A band-filling lower bound for the Hubbard model on the lattice of corner-sharing octahedra at n = 1

Spin-½ electrons move on an infinite three-dimensional lattice with sites A, B and C in each cell. Each cell's bonds, with the far end's cell offset in brackets, are A–B, A–C, B–C, A–B(1,0,0), A–C(1,0,0), B–A(0,1,0), B–C(0,1,0), C–A(0,0,1), C–B(0,0,1), A–C(1,0,−1), A–B(1,−1,0), B–C(0,1,−1). Each site has eight bonds.

  H = −Σ_bonds t T_ij + Σ_sites U d_i,

with T_ij = Σ_σ (c†_iσ c_jσ + h.c.), n_i = n_i↑ + n_i↓ and d_i = n_i↑ n_i↓. Here t = 1 and U = 2. There is n = 1 electron per site, and e is the ground-state energy per site. How well does Pauli's principle for the Hubbard operators bound e?

Bounds are rounded outwards (lower ones down, upper ones up). Gaps and percentages come from the printed numbers.

All sites are equivalent, so a ground state averaged over lattice symmetries and spin rotations has ⟨n_iσ⟩ = 1/2. Split c_σ into ξ_σ = c_σ(1 − n_−σ) and η_σ = c_σ n_−σ. Their mean anticommutators are 1/2 and 1/2, with no cross term. On a site Σ_σ η†η = 2d and ξ†η = 0, so for any μ and λ, H − μN is a quadratic form in (ξ, η). Each level ε of the hopping matrix gives it the block [[ε − μ, ε − λ], [ε − λ, ε − μ + 1]]. Since 0 ≤ A†A ≤ {A, A†} for any sum A of these operators, the matching block of occupations lies between 0 and diag(1/2, 1/2). Its least energy f is the sum of the negative eigenvalues of that diagonal matrix times the form's block. They solve E² − τE + D = 0, with τ the product's trace and D its determinant. With both spins,
  e ≥ μ + 2 avg f(ε),
where avg is the mean over the levels.

At wave vector k the levels solve ε³ − (12 + 8 cos k₁ + 8 cos k₂ + 8 cos k₃ + 2 cos(k₁ + k₂) + 2 cos(k₁ + k₃) + 2 cos(k₁ − k₃) + 2 cos(k₁ − k₂) + 2 cos(k₂ + k₃) + 2 cos(k₂ − k₃))ε + 16 + 16 cos k₁ + 16 cos k₂ + 16 cos k₃ + 8 cos(k₁ + k₂) + 8 cos(k₁ + k₃) + 8 cos(k₁ − k₃) + 8 cos(k₁ − k₂) + 8 cos(k₂ + k₃) + 8 cos(k₂ − k₃) + 4 cos(k₁ + k₂ + k₃) + 4 cos(k₁ + k₂ − k₃) + 4 cos(k₁ − k₂ + k₃) + 4 cos(k₁ − k₂ − k₃) = 0. Let w sum the products of t over the walks of j steps from A to each site. By j:
    1: 1 on B(0,−1,0), C(0,0,−1), B, C, B(1,−1,0), C(1,0,−1), B(1,0,0), C(1,0,0). Σw² = 8.
    2: 8 on A; 4 on A(−1,0,0), A(1,0,0); 2 on 12 sites; 1 on 24 sites. Σw² = 168.
    3: 21 on 8 sites; 16 on A; 8 on 6 sites; 6 on 16 sites; 5 on 16 sites; 4 on 12 sites; 2 on 8 sites; 1 on 40 sites. Σw² = 5408.
    4: 168 on A; 104 on A(−1,0,0), A(1,0,0); 90 on 8 sites; 76 on 4 sites; 51 on 16 sites; 46 on 8 sites; 28 on 4 sites; 24 on 16 sites; 20 on A(−2,0,0), A(2,0,0); 16 on 8 sites; 13 on 32 sites; 10 on 4 sites; 8 on 8 sites; 6 on 32 sites; 3 on 16 sites; 2 on 16 sites; 1 on 56 sites. Σw² = 219240.
    5: 720 on A; 676 on 8 sites; 456 on A(−1,0,0), A(1,0,0); 432 on 4 sites; 344 on 16 sites; 272 on 8 sites; 256 on 4 sites; 252 on 16 sites; 160 on 8 sites; 118 on 32 sites; 96 on A(−2,0,0), A(2,0,0); 89 on 8 sites; 72 on 4 sites; 56 on 24 sites; 44 on 8 sites; 40 on 8 sites; 36 on 16 sites; 32 on 8 sites; 28 on 16 sites; 24 on 16 sites; 17 on 32 sites; 10 on 32 sites; 9 on 16 sites; 8 on 8 sites; 4 on 36 sites; 2 on 40 sites; 1 on 40 sites. Σw² = 10022208.
The moment M_j = avg ε^j is (−1)^j w at the start, and M_2j = Σw². These and longer walks give M_1 = 0, M_2 = 8, M_3 = −16, M_4 = 168, M_5 = −720, M_6 = 5408, M_7 = −31360 and M_8 = 219240.

A site's |t| add up to 8, so x = ε/8 lies in [−1, 1], and any polynomial p(x) ≤ f there gives a bound. It suffices that p ≤ 0, p ≤ τ and p² − τp + D ≥ 0, which exact root isolation confirms. The mean of x^j is M_j/8^j, shown rounded where it is long.
  μ = 0.5, λ = 0: τ = ε, D = −0.0625, p = −5.575x² + 4x − 0.74, and 0.5 + 2(−0.74 − 5.575 × 0.125) gives e ≥ −2.3738.
  μ = 1.5, λ = 1: τ = ε − 1, D = −0.0625, p = −3.281x⁴ − 7.358x³ − 5.635x² + 6.287x − 1.2, and 1.5 + 2(−1.2 − 5.635 × 0.125 − 7.358 × (−0.031250) − 3.281 × 21/512) gives e ≥ −2.1181.
  μ = 1, λ = 0.5: τ = ε − 0.5, D = −0.0625, p = −8.28x⁶ + 3.065x⁵ + 12.883x⁴ − 3.272x³ − 9.095x² + 5.161x − 0.78, and 1 + 2(−0.78 − 9.095 × 0.125 − 3.272 × (−0.031250) + 12.883 × 21/512 + 3.065 × (−0.021973) − 8.28 × 0.020630) gives e ≥ −2.0488.
For the last, with each entry rounded from its exact value:
ε | τ | D | roots | f | p
−8 | −8.500 | −0.063 | −8.507, 0.007 | −8.507 | −10.226
−6 | −6.500 | −0.063 | −6.510, 0.010 | −6.510 | −6.511
−4 | −4.500 | −0.063 | −4.514, 0.014 | −4.514 | −4.645
−2 | −2.500 | −0.063 | −2.525, 0.025 | −2.525 | −2.542
0 | −0.500 | −0.063 | −0.604, 0.104 | −0.604 | −0.780
2 | 1.500 | −0.063 | −0.041, 1.541 | −0.041 | −0.058
4 | 3.500 | −0.063 | −0.018, 3.518 | −0.018 | −0.111
6 | 5.500 | −0.063 | −0.011, 5.511 | −0.011 | −0.076
8 | 7.500 | −0.063 | −0.008, 7.508 | −0.008 | −0.318

Upper bounds come from trial states. Uncorrelated sites, filled at random so as to minimize just the on-site terms, have energy 0. A Hartree–Fock state with no appreciable local spins and about equal densities on all sites gives e ≤ −1.7125. Separate rods holding 9/16 of the bonds, in matrix-product states of bond dimension 50, give e ≤ −1.1416. A gap is the distance from a lower bound to −1.7125, relative to the energy 1.7125 gained over the uncorrelated sites.

Higher degrees use longer walks:
highest degree allowed | μ | λ | lower bound | gap | seconds
2 | 0.5 | 0 | −2.3738 | 39% | 0.1
4 | 1.5 | 1 | −2.1181 | 24% | 0.1
6 | 1 | 0.5 | −2.0488 | 20% | 0.2
8 | 1.09 | 0.59 | −1.9103 | 12% | 0.2
12 | 1.09 | 0.6 | −1.8824 | 9.9% | 0.3
16 | 1.05 | 0.56 | −1.8614 | 8.7% | 0.5
24 | 1.04 | 0.56 | −1.8471 | 7.9% | 0.9

Bounding the two parts of H separately gives −2.2479 for the free band (at degree 24) and 0 for the on-site term, a gap of 31%. The table's last row closes 75% of that. With λ = μ, so that no multiple of ξ†η = 0 is added to H − μ Σ c†c, degree 24 gives −2.0382 in place of −1.8471.

Anderson's bound instead spreads one cell of H − μN over equivalent terms of an operator h on the sites A011 B101 C110 A111 B111 C111, numbered from 1, and takes its lowest level over all particle numbers. Sites are named by position, so B100 is site B of cell (1,0,0). The best weights, at μ = 1.326, round to
  h = −12(T_12 + T_13 + T_15 + T_16 + T_23 + T_24 + T_26 + T_34 + T_35 + T_45 + T_46 + T_56)/12 + 6(d_1 + d_2 + d_3 + d_4 + d_5 + d_6)/6 − 3.978(n_1 + n_2 + n_3 + n_4 + n_5 + n_6)/6.
With 0, 1, 2, … electrons the lowest levels are about 0.00, −4.66, −9.17, −9.68, −10.20, −10.705, −10.724, −10.720, −10.722, −8.68, −6.63, −4.29, −1.96. The proved minimum gives e ≥ [−10.7237 + 1.326 × 3]/3 ≥ −2.2486.
Below, U varies, and new upper bounds are from mean-field states.
U | separate parts | degree 24 | cluster | upper bound
0.5 | −2.2479 | −2.1302 | −2.5572 | −2.0875
1 | −2.2479 | −2.0246 | −2.4511 | −1.9625
2 | −2.2479 | −1.8471 | −2.2486 | −1.7125
4 | −2.2479 | −1.5787 | −1.8847 | −1.2125
8 | −2.2479 | −1.2157 | −1.3308 | −0.6865
The cluster never beats the degree-24 bound here.

Result: −1.8471 ≤ e ≤ −1.7125, a gap of 7.9%. The lower bound comes from band filling at degree 24, by a separate certificate that is not shown.